Testing the pair occupations of four fermion modes

Let pᵢ = ⟨nᵢ⟩ and pᵢⱼ = ⟨nᵢnⱼ⟩, in percent. Does any state, with any mixture of particle numbers, have these values?
  (a) p₁ = 56, p₂ = 56, p₃ = 48, p₄ = 64, p₁₂ = 46, p₁₃ = 30, p₁₄ = 30, p₂₃ = 30, p₂₄ = 30, p₃₄ = 32
  (b) p₁ = 58, p₂ = 54, p₃ = 44, p₄ = 46, p₁₂ = 32, p₁₃ = 18, p₁₄ = 14, p₂₃ = 26, p₂₄ = 24, p₃₄ = 14
  (c) p₁ = 48, p₂ = 42, p₃ = 58, p₄ = 56, p₁₂ = 12, p₁₃ = 26, p₁₄ = 14, p₂₃ = 32, p₂₄ = 18, p₃₄ = 34
  (d) p₁ = 56, p₂ = 40, p₃ = 40, p₄ = 40, p₁₂ = 32, p₁₃ = 24, p₁₄ = 34, p₂₃ = 10, p₂₄ = 12, p₃₄ = 8

(a) A two-body density matrix must obey the N-representability conditions D, G and Q. Their diagonal parts say that a pair's four outcomes have nonnegative probabilities, pᵢⱼ, pᵢ − pᵢⱼ, pⱼ − pᵢⱼ and 100 − pᵢ − pⱼ + pᵢⱼ:
modes | both | first only | second only | neither
1 2 | 46 | 10 | 10 | 34
1 3 | 30 | 26 | 18 | 26
1 4 | 30 | 26 | 34 | 10
2 3 | 30 | 26 | 18 | 26
2 4 | 30 | 26 | 34 | 10
3 4 | 32 | 16 | 32 | 20
For three modes, the unknown ⟨nᵢnⱼnₖ⟩ cancels between opposite outcomes. All three agree with probability 100 − pᵢ − pⱼ − pₖ + pᵢⱼ + pᵢₖ + pⱼₖ (the T1 condition), and i alone differs with pᵢ − pᵢⱼ − pᵢₖ + pⱼₖ (T2):
modes | agree | each alone differs
1 2 3 | 46 | 10, 10, 34
1 2 4 | 30 | 10, 10, 50
1 3 4 | 24 | 28, 16, 32
2 3 4 | 24 | 28, 16, 32

All pass, and a mixture of occupations has these values: 16% 0001, 18% 0011, 10% 0100, 10% 1000, 16% 1101, 16% 1110, 14% 1111.

(b) For pairs:
modes | both | first only | second only | neither
1 2 | 32 | 26 | 22 | 20
1 3 | 18 | 40 | 26 | 16
1 4 | 14 | 44 | 32 | 10
2 3 | 26 | 28 | 18 | 28
2 4 | 24 | 30 | 22 | 24
3 4 | 14 | 30 | 32 | 24
For triples:
modes | agree | each alone differs
1 2 3 | 20 | 34, 14, 32
1 2 4 | 12 | 36, 12, 40
1 3 4 | −2 | 40, 26, 36
2 3 4 | 20 | 18, 28, 34

The negative entry for modes 1, 3 and 4 rules them out. In another form, X = n₁ + n₃ + n₄ − 1 is a whole number, so X(X − 1)/2 ≥ 0. As n² = n, its mean in percent would be
  100 − p₁ − p₃ − p₄ + p₁₃ + p₁₄ + p₃₄ = 100 − 58 − 44 − 46 + 18 + 14 + 14 = −2,
so no state has these values.

(c) For pairs:
modes | both | first only | second only | neither
1 2 | 12 | 36 | 30 | 22
1 3 | 26 | 22 | 32 | 20
1 4 | 14 | 34 | 42 | 10
2 3 | 32 | 10 | 26 | 32
2 4 | 18 | 24 | 38 | 20
3 4 | 34 | 24 | 22 | 20
For triples:
modes | agree | each alone differs
1 2 3 | 22 | 42, 24, 12
1 2 4 | −2 | 40, 26, 36
1 3 4 | 12 | 42, 12, 34
2 3 4 | 28 | 26, 10, 36

The negative entry for modes 1, 2 and 4 rules them out. In another form, X = n₁ + n₂ + n₄ − 1 is a whole number, so X(X − 1)/2 ≥ 0. Its mean in percent would be
  100 − p₁ − p₂ − p₄ + p₁₂ + p₁₄ + p₂₄ = 100 − 48 − 42 − 56 + 12 + 14 + 18 = −2,
so no state has these values.

(d) For pairs:
modes | both | first only | second only | neither
1 2 | 32 | 24 | 8 | 36
1 3 | 24 | 32 | 16 | 28
1 4 | 34 | 22 | 6 | 38
2 3 | 10 | 30 | 30 | 30
2 4 | 12 | 28 | 28 | 32
3 4 | 8 | 32 | 32 | 28
For triples:
modes | agree | each alone differs
1 2 3 | 30 | 10, 22, 38
1 2 4 | 42 | 2, 30, 26
1 3 4 | 30 | 6, 42, 22
2 3 4 | 10 | 26, 34, 30

All pass. But X = −n₁ + n₂ + n₃ + n₄ is a whole number, so X(X − 1)/2 ≥ 0. Its mean in percent would be
  p₁ − p₁₂ − p₁₃ − p₁₄ + p₂₃ + p₂₄ + p₃₄ = 56 − 32 − 24 − 34 + 10 + 12 + 8 = −4,
so no state has these values.